An infinite checkered ladder of RbBr, with a cell of 12.1 bohr and model ions

The chain runs along x with period a = 12.1 bohr, and each cell holds Rb at (0, 3.05, 0), (1/2, −3.05, 0) and Br at (0, −3.05, 0), (1/2, 3.05, 0), given as (x/a, y, z) with y and z in bohr. The atoms are clamped model ions, with Z = 1, r_c = 2.2 for Rb, and Z = 7, r_c = 0.8 for Br. They repel as point charges, and attract an electron by −Z[erf(2r/r_c + 2) + erf(2r/r_c − 2)]/2r. Electrons, N = 16 per cell, move in all of three-dimensional space with kinetic energy p²/2 and repulsion 1/r (atomic units). Bound the ground-state energy per cell, e, in the limit of long periodic supercells. Then do the same for a second geometry (alternating linear chain), with N = 8. That chain runs along x with period a = 11.5 bohr, and each cell holds Rb at (0, 0, 0) and Br at (1/2, 0, 0), given as (x/a, y, z) with y and z in bohr.

Bounds are rounded outwards (lower ones down, upper ones up). Gaps, percentages and bounds on energy differences come from the printed numbers.

From below. Replace the repulsion by erf(r/s)/r with s = 2.2, which is smaller and has a positive Fourier transform. Its energy then lies above its tangent at any reference charge (Onsager). Neutralize each ion by Gaussian clouds ∝ exp(−r²/w²), with the charges Rb 1 (w = 3.7); Br 7 (w = 1.3). The electrons become independent, and a cloud of charge q adds q erf(r/√(w² + s²))/r to its ion's potential, which makes it short-ranged:

r | 0.7 | 1 | 3 | 4 | 6
Rb | 0.22 | 0.20 | −0.057 | −0.045 | −0.0081
Br | −0.60 | −2.4 | −0.23 | −0.047 | −0.0010

The constants per cell are −N/(s√π) = −4.103 for the electrons' self-energy, −19.484 for the clouds', and 0.399 from the leftover repulsions Σqq′ erfc(d/√(w² + w′² + s²))/d between sites at distance d. They come from these pairs, at unrounded d:

pair | d | number per cell | energy
Rb–Br | 6.050 | 4 | 0.264
Rb–Br | 6.100 | 2 | 0.126
Rb–Rb | 8.591 | 2 | 0.008
others | – | – | 0.0007

Neumann walls can only lower the levels, so cut space at a centred tube of cross-section 16 × 10. Outside it the potential exceeds −0.057, so nothing there lies below the Fermi level, −0.502. Each screened ion's potential is negative from the walls on, so adding its mirror images lowers the potential inside and makes it periodic. Those bands are certified with 4407 cosine and plane waves, where a Schur complement for the others costs 0.12, and on 12 k-points, where concavity in k costs 0.0037. With both allowances they sum to at least −10.402, and the occupied ones, with all but the farthest waves' part of that complement, are:

band | parity | near k = 0 | sampled range | electrons | energy
1 | even in z | −1.076 | about −1.076 | 2 | −2.152
2 | even in z | −1.076 | about −1.076 | 2 | −2.152
3 | even in z | −0.513 | about −0.513 | 2 | −1.027
4 | even in z | −0.511 | −0.513 to −0.511 | 2 | −1.024
5 | even in z | −0.508 | −0.508 to −0.507 | 2 | −1.015
6 | even in z | −0.506 | −0.507 to −0.506 | 2 | −1.012
7 | odd in z | −0.503 | −0.503 to −0.502 | 2 | −1.005
8 | odd in z | −0.502 | about −0.502 | 2 | −1.005
The energies total −10.392. Concavity, the farthest waves and rounding take off another 0.010.

From above. Take Bloch orbitals that vanish on the walls (3782 waves, periodic parts frozen around each of 4 k-points). Confining the electric field to the tube can only raise its energy (Thomson), which bounds the electrostatics by an Ewald sum over mirror images, whose cores only repel. The freezing damps exchange at separation r by no more than a factor 1 − (r/26)², and what lies beyond is negative and dropped.

trial state | kinetic | ions and Hartree ≤ | exchange ≤ | e ≤ | time
unpolarized | 8.930 | −30.657 | −5.171 | −26.89 | 5 s

The lower bound depends on the clouds as follows, each with its own s. The sums list the three constants in the order above, and gaps are relative to the trial state's exchange energy.

clouds | s | constants + bands | e ≥ | gap to −26.89, over 5.171 | time
points (w = 0) | 2.3 | −3.925 − 24.530 + 0.001 − 6.682 | −35.14 | 160% | 14 s
Rb 1 (w = 3.7); Br 7 (w = 1.3) | 2.2 | −4.103 − 19.484 + 0.399 − 10.402 | −33.59 | 130% | 16 s
Rb 0.5 (w = 3.7) + 0.5 (w = 3.6); Br 7 (w = 1.3) | 2.2 | −4.103 − 19.486 + 0.383 − 10.385 | −33.60 | 130% | 14 s

At fixed clouds, s trades two losses, measured here in the best trial state: the dropped repulsion erfc(r/s)/r, mirror images included, and the energy of the density's fluctuations about its mean.

s | dropped repulsion | fluctuations | constants + bands | e ≥
0.99 | 1.07 | 4.75 | −9.118 − 26.691 + 0.240 − 0.986 | −36.56
1.5 | 2.37 | 2.27 | −6.018 − 23.509 + 0.290 − 2.994 | −32.24
2.2 | 4.54 | 1.05 | −4.103 − 19.484 + 0.399 − 10.402 | −33.59
2.8 | 6.42 | 0.619 | −3.224 − 16.697 + 0.533 − 16.453 | −35.85
3.3 | 7.88 | 0.425 | −2.735 − 14.819 + 0.680 − 20.765 | −37.64

The walls can also be moved in. The spreads are the electrons' uncertified rms y and z.

tube | potential outside ≥ | e ≥ (Neumann) | spread | e ≤ (Dirichlet) | spread
12 × 6 | – | no certificate | – | −25.92 | 3.15, 1.08
14 × 8 | −0.19 | −33.65 | 3.23, 1.09 | −26.73 | 3.24, 1.21
16 × 10 | −0.057 | −33.59 | 3.22, 1.07 | −26.89 | 3.28, 1.28

So −32.24 ≤ e ≤ −26.89, a gap of 0.334 per electron. Per cell it is 103% of the trial exchange energy and 20% of the upper bound's size. The scan improves on the first choice, s = 2.2. At s = 1.5 the two losses make up 44.3% and 42.4% of the gap, and the band sum's allowances, 0.060 there, 1.1%, which leaves 12.2% for the rest.

The second chain. With s = 2.2 and the clouds Rb 1 (w = 3.7); Br 7 (w = 1.3), the pair terms include 0.172 from 2 Rb–Br at 5.750. In a tube of 10 × 10, the floor outside is −0.029 and the bands fill to −0.496:

band | parity | near k = 0 | sampled range | electrons | energy
1 | even in y, even in z | −1.071 | about −1.071 | 2 | −2.142
2 | even in y, even in z | −0.507 | about −0.507 | 2 | −1.014
3 | even in y, odd in z | −0.496 | about −0.496 | 2 | −0.991
4 | odd in y, even in z | −0.496 | about −0.496 | 2 | −0.991
The energies total −5.138. Concavity, the farthest waves and rounding take off another 0.004.

trial state | kinetic | ions and Hartree ≤ | exchange ≤ | e ≤ | time
unpolarized | 4.484 | −15.338 | −2.588 | −13.44 | 2 s

clouds | s | constants + bands | e ≥ | gap to −13.44, over 2.588 | time
points (w = 0) | 2.2 | −2.052 − 12.822 + 0.0005 − 2.662 | −17.54 | 158% | 5 s
Rb 1 (w = 3.7); Br 7 (w = 1.3) | 2.2 | −2.052 − 9.742 + 0.172 − 5.142 | −16.77 | 129% | 5 s

s | dropped repulsion | fluctuations | constants + bands | e ≥
0.99 | 0.535 | 2.37 | −4.559 − 13.345 + 0.108 − 0.411 | −18.21
1.5 | 1.18 | 1.13 | −3.009 − 11.755 + 0.129 − 1.472 | −16.11
2.2 | 2.27 | 0.523 | −2.052 − 9.742 + 0.172 − 5.142 | −16.77
2.8 | 3.20 | 0.309 | −1.612 − 8.348 + 0.223 − 8.143 | −17.88
3.3 | 3.91 | 0.212 | −1.368 − 7.409 + 0.275 − 10.267 | −18.77

tube | potential outside ≥ | e ≥ (Neumann) | spread | e ≤ (Dirichlet) | spread
6 × 6 | −0.34 | −17.25 | 1.14, 1.14 | −12.77 | 1.08, 1.08
8 × 8 | −0.095 | −16.81 | 1.09, 1.09 | −13.33 | 1.21, 1.21
10 × 10 | −0.029 | −16.77 | 1.07, 1.07 | −13.44 | 1.28, 1.28

So −16.11 ≤ e ≤ −13.44, a gap of 0.334 per electron. Per formula unit (2 in the first cell and 1 in the second), the second energy minus the first lies between −2.67 and 2.68, though the upper bounds alone differ by 0.005.